Quantum Max Cut on a tube of 5 stacked triangles, with weights

On 15 qubits, hᵢⱼ = (1 − SWAPᵢⱼ)/2 projects on a singlet. Bound the top eigenvalue λ of Σ w hᵢⱼ over the 27 edges:
w = 3 on 4–5, 4–6, 5–6, 10–11, 10–12, 11–12
w = 1 on 1–2, 1–3, 1–4, 2–3, 2–5, 3–6, 4–7, 5–8, 6–9, 7–8, 7–9, 7–10, 8–9, 8–11, 9–12, 10–13, 11–14, 12–15, 13–14, 13–15, 14–15

Bounds are rounded outwards (lower ones down, upper ones up). Percentages come from the printed bounds, and the share of λ that the matching achieves is rounded down.

Any state's score bounds λ from below. A maximum cut, {1,3,5,7,9,11,13,15} | {2,4,6,8,10,12,14}, misses 1–3, 4–6, 7–9, 10–12, 13–15, and scores 30/2 as a product state. Singlets on the matching 1–2, 4–5, 6–9, 7–8, 10–11, 12–15, 13–14 leave 1/4 on the other edges, and score 11 + 28/4 = 18.

From above, a star of d edges has Σh ≤ (d+1)/2, so the positive parts of 2⟨h⟩ − 1 form a fractional matching. Its dual, yᵢ + yⱼ ≥ w with y = 3/2 on {4,5,6,10,11,12} and 1/2 on {1,2,3,7,8,9,13,14,15}, gives λ ≤ (39 + 13.5)/2 = 26.25.

Squares of Hermitian operators are nonnegative, and expand by h² = h and {hᵢⱼ, hᵢₖ} = (hᵢⱼ + hᵢₖ − hⱼₖ)/2. Images are under the 12 symmetries generated by (2 3)(5 6)(8 9)(11 12)(14 15), (1 2)(4 5)(7 8)(10 11)(13 14) and (1 13)(2 14)(3 15)(4 10)(5 11)(6 12).
  (6 − 3(h₁,₄ + h₄,₇) − 2(h₄,₅ + h₄,₆))² = 36 − 16.5(h₁,₄ + h₄,₇) − 12(h₄,₅ + h₄,₆) − 3(h₁,₅ + h₁,₆ + h₅,₇ + h₆,₇) − 4.5h₁,₇ − 2h₅,₆, weight 12, 6 images
  (3 − 2(h₁,₂ + h₁,₃ + h₂,₃))² = 9 − 6(h₁,₂ + h₁,₃ + h₂,₃), weight 33, 2 images
  (3 − 2(h₄,₅ + h₄,₆ + h₅,₆))² = 9 − 6(h₄,₅ + h₄,₆ + h₅,₆), weight 47, 2 images
  (3 − 2(h₇,₈ + h₇,₉ + h₈,₉))² = 9 − 6(h₇,₈ + h₇,₉ + h₈,₉), weight 33
The weighted sum is ≥ 0, with constant 6×12×36 + 2×33×9 + 2×47×9 + 33×9 = 4329. Dropping non-edges, each coefficient of −h should reach 198w:
  1–2, 1–3, 2–3, 13–14, 13–15, 14–15: 33×6 = 198
  1–4, 2–5, 3–6, 10–13, 11–14, 12–15: 12×16.5 = 198
  4–5, 4–6, 5–6, 10–11, 10–12, 11–12: 2×12×12 + 12×2 + 47×6 = 594
  4–7, 5–8, 6–9, 7–10, 8–11, 9–12: 12×16.5 = 198
  7–8, 7–9, 8–9: 33×6 = 198
So λ ≤ 4329/198 < 21.8637.

Diagonalization certifies 20.1748 ≤ λ ≤ 20.1749. Measured from the lower end, the stars are 30% off and these squares 8.4%. At level k of a hierarchy, a semidefinite program finds the best sum of squares of degree-k polynomials in Paulis or swaps:
  Pauli level 1 (15 moments): λ ≤ 28.8751, 43% off
  swap level 1 (401 moments, 0.4 s): λ ≤ 20.8856, 3.5% off
  Pauli level 2 (401 moments, 0.7 s): λ ≤ 20.5840, 2.0% off

Uncertified ⟨h⟩ at swap level 1 (in brackets, one of several top eigenstates, symmetrized), for one edge of each symmetry class: 0.50 (0.48) on 1–2, 0.66 (0.67) on 1–4, 0.49 (0.48) on 4–5, 0.61 (0.54) on 4–7, 0.49 (0.46) on 7–8. The relaxation puts 31.655 on the 105 pairs within {1…15}, where a total spin ≥ 1/2 allows (15 − 1)(15 + 3)/8 = 31.5. That constraint alone gains almost nothing.

Total spin 15/2 scores 0. For each lower total spin S, the top eigenvalue, and its bound from swap level 1 with ⟨hS²⟩ = S(S+1)⟨h⟩ imposed:
  S = 13/2, irrep [14,1], dimension 15 − 1 = 14: x/2 ≈ 5.722, where x³ − 20x² + 116x − 207 = 0; bound 6.212
  S = 11/2, irrep [13,2], dimension 105 − 15 = 90: 11.292; bound 11.450
  S = 9/2, irrep [12,3], dimension 455 − 105 = 350: 14.063; bound 14.784
  S = 7/2, irrep [11,4], dimension 1365 − 455 = 910: 16.171; bound 17.264
  S = 5/2, irrep [10,5], dimension 3003 − 1365 = 1638: 18.052; bound 19.086
  S = 3/2, irrep [9,6], dimension 5005 − 3003 = 2002: 19.403; bound 20.314
  S = 1/2, irrep [8,7], dimension 6435 − 5005 = 1430: 20.175; bound 20.882
Only S = 1/2 and 3/2 have bounds reaching λ.

By the printed squares alone, the matching achieves 18/21.8637 ≥ 82.3% of λ.